The least kinetic energy at given moments

(a) A state of a plane rotor has ⟨c⟩ = 0, ⟨c²⟩ = 61/102, ⟨c³⟩ = 0, ⟨c⁴⟩ = 129/272, ⟨c⁵⟩ = 0 and ⟨c⁶⟩ = 13/32, where c = cos θ and θ is its angle. Bound the least possible value T of ‖∇ψ‖² for such a state, with ‖ψ‖ = 1.
(b) As in (a), with ⟨c⟩ = 2/5, ⟨c²⟩ = 67/110, ⟨c³⟩ = 17/55, ⟨c⁴⟩ = 427/880, ⟨c⁵⟩ = 23/88 and ⟨c⁶⟩ = 733/1760.

Bounds are rounded outwards (lower ones down, upper ones up). Gaps and percentages come from the rounded numbers as printed.

(a) Every real W(θ) gives T ≥ ⟨W′ − W²⟩. For W = ΣaᵢWᵢ that is a·b − a·Ma, with bᵢ = ⟨Wᵢ′⟩ and Mᵢⱼ = ⟨WᵢWⱼ⟩, and it is largest at Ma = b/2.

Take W₁ = sin θ:
  b₁ = ⟨c⟩ = 0
  M₁₁ = ⟨−c² + 1⟩ = −61/102 + 1 = 41/102
That gains nothing, as the odd moments vanish.

Add W₂ = c sin θ:
  b₂ = ⟨2c² − 1⟩ = 61/51 − 1 = 10/51
  M₁₂ = ⟨−c³ + c⟩ = 0
  M₂₂ = ⟨−c⁴ + c²⟩ = −129/272 + 61/102 = 101/816
The best field is W = (80c/101) sin θ, so T ≥ ((80/101)·(10/51))/2 = 400/5151 > 0.07765.

Add W₃ = c² sin θ:
  b₃ = ⟨3c³ − 2c⟩ = 0
  M₁₃ = ⟨−c⁴ + c²⟩ = −129/272 + 61/102 = 101/816
  M₂₃ = ⟨−c⁵ + c³⟩ = 0
  M₃₃ = ⟨−c⁶ + c⁴⟩ = −13/32 + 129/272 = 37/544
That gains nothing, as the odd moments vanish.

The given moments are those of ψ = 1 + c²/2, as follows from ⟨cⁿ⁺²⟩/⟨cⁿ⟩ = (n + 1)/(n + 2) and odd moments vanishing on the bare measure. In those averages
  norm = ⟨c⁴/4 + c² + 1⟩ = 3/32 + 1/2 + 1 = 51/32
  kinetic = ⟨−c⁴ + c²⟩ = −3/8 + 1/2 = 1/8
so T ≤ (1/8)/(51/32) = 4/51 < 0.07844.

So 0.07765 ≤ T ≤ 0.07844, a gap of 1.0% of the upper bound.

(b) Take W₁ = sin θ:
  b₁ = ⟨c⟩ = 2/5
  M₁₁ = ⟨−c² + 1⟩ = −67/110 + 1 = 43/110
The best field is W = (22/43) sin θ, so T ≥ ((22/43)·(2/5))/2 = 22/215 > 0.102325.

Add W₂ = c sin θ:
  b₂ = ⟨2c² − 1⟩ = 67/55 − 1 = 12/55
  M₁₂ = ⟨−c³ + c⟩ = −17/55 + 2/5 = 1/11
  M₂₂ = ⟨−c⁴ + c²⟩ = −427/880 + 67/110 = 109/880
The best field is W = (2368c/3887 + 1438/3887) sin θ, so T ≥ ((1438/3887)·(2/5) + (2368/3887)·(12/55))/2 > 0.140449.

Add W₃ = c² sin θ:
  b₃ = ⟨3c³ − 2c⟩ = 51/55 − 4/5 = 7/55
  M₁₃ = ⟨−c⁴ + c²⟩ = −427/880 + 67/110 = 109/880
  M₂₃ = ⟨−c⁵ + c³⟩ = −23/88 + 17/55 = 21/440
  M₃₃ = ⟨−c⁶ + c⁴⟩ = −733/1760 + 427/880 = 11/160
The best field is W = (−308208c²/711943 + 490496c/711943 + 347840/711943) sin θ, so T ≥ ((347840/711943)·(2/5) + (490496/711943)·(12/55) − (308208/711943)·(7/55))/2 > 0.145325.

The given moments are those of ψ = 1 + c/2 + c²/2, as follows from ⟨cⁿ⁺²⟩/⟨cⁿ⟩ = (n + 1)/(n + 2) and odd moments vanishing on the bare measure. In those averages
  norm = ⟨c⁴/4 + c³/2 + 5c²/4 + c + 1⟩ = 3/32 + 5/8 + 1 = 55/32
  kinetic = ⟨−c⁴ − c³ + 3c²/4 + c + 1/4⟩ = −3/8 + 3/8 + 1/4 = 1/4
so T ≤ (1/4)/(55/32) = 8/55 < 0.145455.

So 0.145325 ≤ T ≤ 0.145455, a gap of 0.089% of the upper bound. The successive lower bounds 0.102325, 0.140449 and 0.145325 reach 70%, 96.6% and 99.911% of it.